Weighted clusters for the SU(3) Heisenberg model on an eight-coordinated tetragonal net, J = (1, 0.5)

SU(3) spins, each with three colours, sit on an infinite eight-coordinated tetragonal net. Its 3D cell has two sites (A1, A2), and A1(0,0,1) is A1 shifted by (0,0,1) cells. Each cell's eight bonds form two symmetry classes:
class 1, J₁ = 1: A1–A1(0,0,1), A1–A1(1,1,1), A2–A2(1,0,1), A2–A2(0,1,1) (making sheets)
class 2, J₂ = 0.5: A1–A2, A1–A2(−1,0,0), A1–A2(0,1,0), A1–A2(−1,1,0) (making sheets)
H = Σ J Pᵢⱼ counts each bond once. Pᵢⱼ swaps two sites' colours. Bound the ground-state energy per site, e.

Bounds are rounded outwards (lower ones down, upper ones up), and a tiny safety margin can shift even round values. Unless stated otherwise, gaps and percentages come from the printed numbers.

Let p₁, p₂ be the means of ⟨P⟩ over each class. Then e = 2p₁ + p₂. The contents of Young diagrams with at most three rows show 4p₁ ≥ −2 on a four-arm star (A1, A1(0,0,1), A1(0,0,−1), A1(1,1,1), A1(−1,−1,−1)) and 4p₁ + 4p₂ ≥ −2 on an eight-arm star. Multiplying by 0.25 and 0.25 and summing gives e ≥ −1.0000.

Any state bounds e from above. These repeat a unit along the given cell vectors, perhaps with commuting or disjoint gates on top, so that interval arithmetic can evaluate them on the infinite lattice.
optimized unit | repeated by | e ≤
four unentangled spins | (1,1,2) (1,0,0) (0,1,0) | 10⁻⁶
two 9-site clusters | (2,2,1) (1,0,2) (1,−1,−1) | −0.2742
two 6-site clusters joined by four 3-site gates | (1,2,2) (1,0,2) (1,−1,−1) | −0.3949

For Anderson's cluster bound, spread one cell's total couplings, 4 for p₁ and 2 for p₂, over the matching terms in a cluster, to make an operator W. Averaged over its symmetry copies, ⟨W⟩ = 2e in the ground state, so e ≥ λ/2 for its lowest eigenvalue λ. The weights can be tuned, and other terms added with weights that cancel over equivalent places, since neither changes that average. These are five of 38 clusters tried with tuned weights, each the best trade-off of bound and simplicity in its size range, except IV, picked as a weaker contrast:
I, A1 with two of its eight neighbours and two further sites: A1, A2, A2(−1,1,0), A2(−1,0,−1), A2(0,1,1)
II, a class-2 bond with five of its 14 neighbours: A1, A2, A2(−1,1,0), A2(−1,0,−1), A2(0,1,1), A2(1,0,1), A2(0,−1,−1)
III, a class-2 bond with seven of its 14 neighbours: A1, A2, A2(−1,1,0), A2(−1,0,−1), A2(0,1,1), A1(1,0,0), A1(0,−1,0), A2(1,0,1), A2(0,−1,−1)
IV, a class-1 square with five of its 23 neighbours: A1, A1(0,0,1), A1(−1,−1,0), A1(−1,−1,−1), A2(−1,0,0), A2(−1,0,1), A2(−1,0,−1), A2(0,1,1), A2(−2,−1,−1)
V, a class-2 bond with seven of its 14 neighbours and two further sites: A1, A2, A2(−1,1,0), A2(−1,0,−1), A2(0,1,1), A1(1,0,0), A1(0,−1,0), A1(1,0,1), A1(0,−1,−1), A2(1,0,1), A2(0,−1,−1)

The table has certified lower bounds on e, with the number of free weights in brackets. The gap is from a row's best bound to the best trial state's energy, relative to 1.3949, that state's depth below the infinite-temperature energy 1.
cluster | sites | bonds by class | equal weights | tuned weights | added pair terms | added three-site terms | gap | seconds
I | 5 | 4+2 | −1.5001 | none free | none free | none free | 79% | <0.1
II | 7 | 6+2 | −1.4161 | −1.2581 (3) | −1.2524 (5) | −1.2501 (11) | 61% | 0.5
III | 9 | 6+4 | −1.1441 | −0.9393 (4) | −0.9337 (8) | −0.9328 (19) | 39% | 2
IV | 9 | 4+6 | −1.3972 | −1.3967 (1) | −1.3910 (3) | −1.3213 (6) | 66% | 0.8
V | 11 | 10+8 | −1.1357 | −0.9217 (7) | −0.9164 (15) | not run | 37% | 19
On V, tuned weights close 29% of the gap from −1.1357 and added pair terms 0.72%. The 7 sites of II beat the 9 of IV by 0.0712.

Number the sites of V from 1 to 11. Each row's terms share its weight evenly.
for | terms | equal weight | mean in a ground state of that W | tuned weight
p₁ | 2–4, 2–5 | 0.8 | −0.132 | 1.813
p₁ | 2–10, 2–11 | 0.8 | −0.636 | 1.723
p₁ | 3–4, 3–5 | 0.8 | −0.564 | 0.11
p₁ | 6–8, 6–9, 7–8, 7–9 | 1.6 | −0.450 | 0.354
p₂ | 1–2 | 0.25 | −0.049 | 0.605
p₂ | 1–3 | 0.25 | −0.581 | 0.005
p₂ | 2–6, 2–7 | 0.5 | 0.087 | 1.233
p₂ | 4–9, 5–8 | 0.5 | −0.455 | 0.077
p₂ | 8–10, 9–11 | 0.5 | −0.290 | 0.08
Equal weights let p₁ be −0.636 on 2–10 but −0.132 on the equivalent 2–4. Tuning gives these two terms the weights 0.86 and 0.91, and both means become −0.414 in a mixture of the tuned W's lowest states. For the Young diagrams [5,3,3], [6,3,2], [6,4,1], [5,4,2], [4,4,3], W's lowest levels are −1.8433, −1.8432, −1.8257, −1.8245, −1.8187, and no other sector goes below the least of them. With these rounded weights, interval Cholesky factorization proves W ≥ −1.8433, so e ≥ −0.9217.

That optimum still tells apart operators that the lattice makes equivalent. Added terms equalize the sets (a), (b) and (c) in turn, each the best of up to four tried, using four of the eight further free weights.
set | added terms | mean just before its turn | weight
(a) | P on 1–10, 1–11 | 0.584 | 0.021
(a) | P on 3–8, 3–9 | 0.301 | −0.021
(b) | P on 4–5 | −0.173 | 0.027
(b) | P on 8–9 | −0.456 | −0.01
(b) | P on 10–11 | −0.328 | −0.017
(c) | P on 1–4, 1–5 | 0.507 | −0.055
(c) | P on 2–8, 2–9 | 0.578 | 0.055
The nine earlier weights are now 1.821, 1.648, 0.172, 0.359, 0.582, −0.013, 1.24, 0.11, 0.081. With this rounding, W ≥ −1.8346, so e ≥ −0.9173, a gain of 0.0044. With unrounded weights, the three steps bring 60%, 21% and 19% of the gain. The table's −0.9164 comes from a separate certificate, with all 15 free weights tuned to seven decimals.

The best lower bound is the table's entry for V with added pair terms, whose certificate isn't printed. So −0.9164 ≤ e ≤ −0.3949, which is 0.3949 to 0.9164 below the unentangled state's 0.
uncertified mean | optimum of cluster V | best trial state | difference × coefficient in e
p₁ | −0.4093 | −0.2640 | 0.2906
p₂ | −0.0978 | 0.1331 | 0.2309
The last column adds up to 0.5215, which is cluster V's gap.

Retuning cluster III, without added terms, at other values of J₂ gives these bounds, beside its uncertified means:
J₂ | e ≥ | p₁ | p₂
−0.1 | −1.1069 | −0.49 | 0.59
0.1 | −0.9593 | −0.50 | 0.16
0.3 | −0.9255 | −0.47 | 0.02
0.7 | −0.9849 | −0.39 | −0.14
0.9 | −1.1372 | −0.14 | −0.47
1.3 | −1.5404 | −0.08 | −0.53
Used as a trial state at another J₂, the original ground state has energy e + (2p₂)(J₂ − 0.5), which can't be below that row's bound. Since e ≤ −0.3949, J₂ = 1.3 gives p₂ ≥ (−1.5404 + 0.3949)/1.6 ≥ −0.716 and J₂ = −0.1 gives p₂ ≤ (−1.1069 + 0.3949)/(−1.2) ≤ 0.594.